Anticommuting sets for a multi-spin Ising model in a transverse field on an infinite three-leg ladder

Each site has a spin ½ with Pauli matrices X, Y, Z, and a string is a product of these. H is the sum of h over all shifts of the site numbers by multiples of 3. Enclose the ground-state energy per cell, e₀, for
  (a) h = Z₁Z₂Z₄Z₅ + Z₂Z₃Z₅Z₆ − X₁ − X₂ − X₃
  (b) h = 3Z₁Z₂Z₄Z₅ + 2Z₂Z₃Z₅Z₆ − 2X₁ − 2X₂ − 4X₃
  (c) h = Z₁Z₂Z₄Z₅ + Z₂Z₃Z₅Z₆ − 5X₁ − 5X₂ − 5X₃

Bounds are rounded outwards (lower ones down, upper ones up). Percentages come from the rounded numbers as printed.

(a) Giving each term its own lowest eigenvalue, e₀ ≥ −5. After averaging the state over shifts, a string and its shifts have the same mean. These terms anticommute:
  Z₁Z₂Z₄Z₅ with X₁, X₂, X₄, X₅
  Z₂Z₃Z₅Z₆ with X₂, X₃, X₅, X₆
A sum Σ aP of mutually anticommuting strings squares to Σ a², so it is at least −√(Σ a²). Splitting the terms into such groups,
  −X₂ + Z₁Z₂Z₄Z₅ ≥ −√(1 + 1) = −√2
  −X₃ + Z₂Z₃Z₅Z₆ ≥ −√(1 + 1) = −√2
  −X₁ ≥ −1
and e₀ ≥ −1 − 2√2 ≥ −3.8285.

Putting a = ⟨P⟩ gives Σ⟨P⟩² ≤ 1 on any such set. These inequalities can be added with weights, even where the sets overlap. The weighted sets
  2 × {Z₁Z₂Z₄Z₅, X₁}
  1 × {Z₁Z₂Z₄Z₅, X₂}
  1 × {Z₂Z₃Z₅Z₆, X₂}
  2 × {Z₂Z₃Z₅Z₆, X₃}
add up to 3⟨Z₁Z₂Z₄Z₅⟩² + 3⟨Z₂Z₃Z₅Z₆⟩² + 2⟨X₁⟩² + 2⟨X₂⟩² + 2⟨X₃⟩² ≤ 6. By Cauchy–Schwarz, with each squared coupling divided by its coefficient in that sum,
  ⟨h⟩² ≤ 6·(1/3 + 1/3 + 1/2 + 1/2 + 1/2) = 13,
so e₀ ≥ −√13 ≥ −3.6056.

For an upper bound, start from the state with X₁ = X₂ = X₃ = X₄ = X₅ = X₆ = 1, repeated every six sites. With c = cos θ and s = sin θ, U = exp(iθG/2) has U†PU = cP + i·sPG if P anticommutes with G. Apply U, with all its repeats, in turn for
  G = Z₄Z₅Z₇Y₈, c₁ = 24/25, s₁ = −7/25
  G = Z₂Z₃Z₅Y₆, c₂ = 24/25, s₂ = −7/25
  G = Z₅Y₆Z₈Z₉, c₃ = 24/25, s₃ = −7/25
Only products of the fixed strings have nonzero means in the starting state, so ⟨Z₁Z₂Z₄Z₅⟩ = 0, ⟨Z₂Z₃Z₅Z₆⟩ = s₂c₃ = −168/625, ⟨X₁⟩ = ⟨X₄⟩ = c₁ = 24/25, ⟨X₂⟩ = ⟨X₅⟩ = c₁c₂c₃ = 13824/15625, ⟨X₃⟩ = ⟨X₆⟩ = c₂c₃ = 576/625, ⟨Z₄Z₅Z₇Z₈⟩ = s₁ = −7/25, ⟨Z₅Z₆Z₈Z₉⟩ = c₂s₃ = −168/625. The terms of h and of its shift by 3 give e₀ ≤ [−168/625 − 24/25 − 13824/15625 − 576/625 − 7/25 − 168/625 − 24/25 − 13824/15625 − 576/625]/2 ≤ −3.1751.

Hence −3.6056 ≤ e₀ ≤ −3.1751, a gap of 14% of the trial energy's depth below the spectrum's mean (at 0). A ring of 12 sites gives −3.283 (uncertified).

(b) Term by term, e₀ ≥ −13. Grouping the terms,
  −2X₂ + 3Z₁Z₂Z₄Z₅ ≥ −√(4 + 9) = −√13
  −4X₃ + 2Z₂Z₃Z₅Z₆ ≥ −√(16 + 4) = −2√5
  −2X₁ ≥ −2
and e₀ ≥ −2 − 2√5 − √13 ≥ −10.0777.

The weighted sets
  4 × {Z₁Z₂Z₄Z₅, X₁}
  4 × {Z₁Z₂Z₄Z₅, X₂}
  7 × {Z₂Z₃Z₅Z₆, X₃}
add up to 8⟨Z₁Z₂Z₄Z₅⟩² + 7⟨Z₂Z₃Z₅Z₆⟩² + 4⟨X₁⟩² + 4⟨X₂⟩² + 7⟨X₃⟩² ≤ 15. By Cauchy–Schwarz,
  ⟨h⟩² ≤ 15·(9/8 + 4/7 + 4/4 + 4/4 + 16/7) = 5025/56,
so e₀ ≥ −9.4728.

For an upper bound, start from the state with X₁ = X₂ = X₃ = X₄ = X₅ = X₆ = 1, repeated every six sites. Apply U, with all its repeats, in turn for
  G = Z₄Z₅Z₇Y₈, c₁ = 12/13, s₁ = −5/13
  G = Y₁Z₂Z₄Z₅, c₂ = 24/25, s₂ = −7/25
  G = Z₂Y₃Z₅Z₆, c₃ = 40/41, s₃ = −9/41
Then ⟨Z₁Z₂Z₄Z₅⟩ = c₁s₂ = −84/325, ⟨Z₂Z₃Z₅Z₆⟩ = s₃ = −9/41, ⟨X₁⟩ = ⟨X₄⟩ = c₁c₂ = 288/325, ⟨X₂⟩ = ⟨X₅⟩ = c₁c₂c₃ = 2304/2665, ⟨X₃⟩ = ⟨X₆⟩ = c₃ = 40/41, ⟨Z₄Z₅Z₇Z₈⟩ = s₁c₂ = −24/65, ⟨Z₅Z₆Z₈Z₉⟩ = 0. The terms of h and of its shift by 3 give e₀ ≤ [3·(−84/325) + 2·(−9/41) − 2·(288/325) − 2·(2304/2665) − 4·(40/41) + 3·(−24/65) − 2·(288/325) − 2·(2304/2665) − 4·(40/41)]/2 = −8779/1025 ≤ −8.5648.

Hence −9.4728 ≤ e₀ ≤ −8.5648, a gap of 11% of the trial energy's depth below the spectrum's mean (at 0). A ring of 12 sites gives −8.849.

(c) Term by term, e₀ ≥ −17. Grouping the terms,
  −5X₂ + Z₁Z₂Z₄Z₅ ≥ −√(25 + 1) = −√26
  −5X₃ + Z₂Z₃Z₅Z₆ ≥ −√(25 + 1) = −√26
  −5X₁ ≥ −5
and e₀ ≥ −5 − 2√26 ≥ −15.1981.

The weighted sets
  2 × {Z₁Z₂Z₄Z₅, X₁}
  1 × {Z₁Z₂Z₄Z₅, X₂}
  1 × {Z₂Z₃Z₅Z₆, X₂}
  2 × {Z₂Z₃Z₅Z₆, X₃}
add up to 3⟨Z₁Z₂Z₄Z₅⟩² + 3⟨Z₂Z₃Z₅Z₆⟩² + 2⟨X₁⟩² + 2⟨X₂⟩² + 2⟨X₃⟩² ≤ 6. By Cauchy–Schwarz,
  ⟨h⟩² ≤ 6·(1/3 + 1/3 + 25/2 + 25/2 + 25/2) = 229,
so e₀ ≥ −√229 ≥ −15.1328.

For an upper bound, take the state with X₁ = X₂ = X₃ = 1, repeated every three sites. Only products of the fixed strings have nonzero means, so ⟨Z₁Z₂Z₄Z₅⟩ = ⟨Z₂Z₃Z₅Z₆⟩ = 0. This gives ⟨h⟩ = −5 − 5 − 5 = −15.

Hence −15.1328 ≤ e₀ ≤ −15, a gap of 0.89% of the trial energy's depth below the spectrum's mean (at 0). A ring of 12 sites gives −15.050.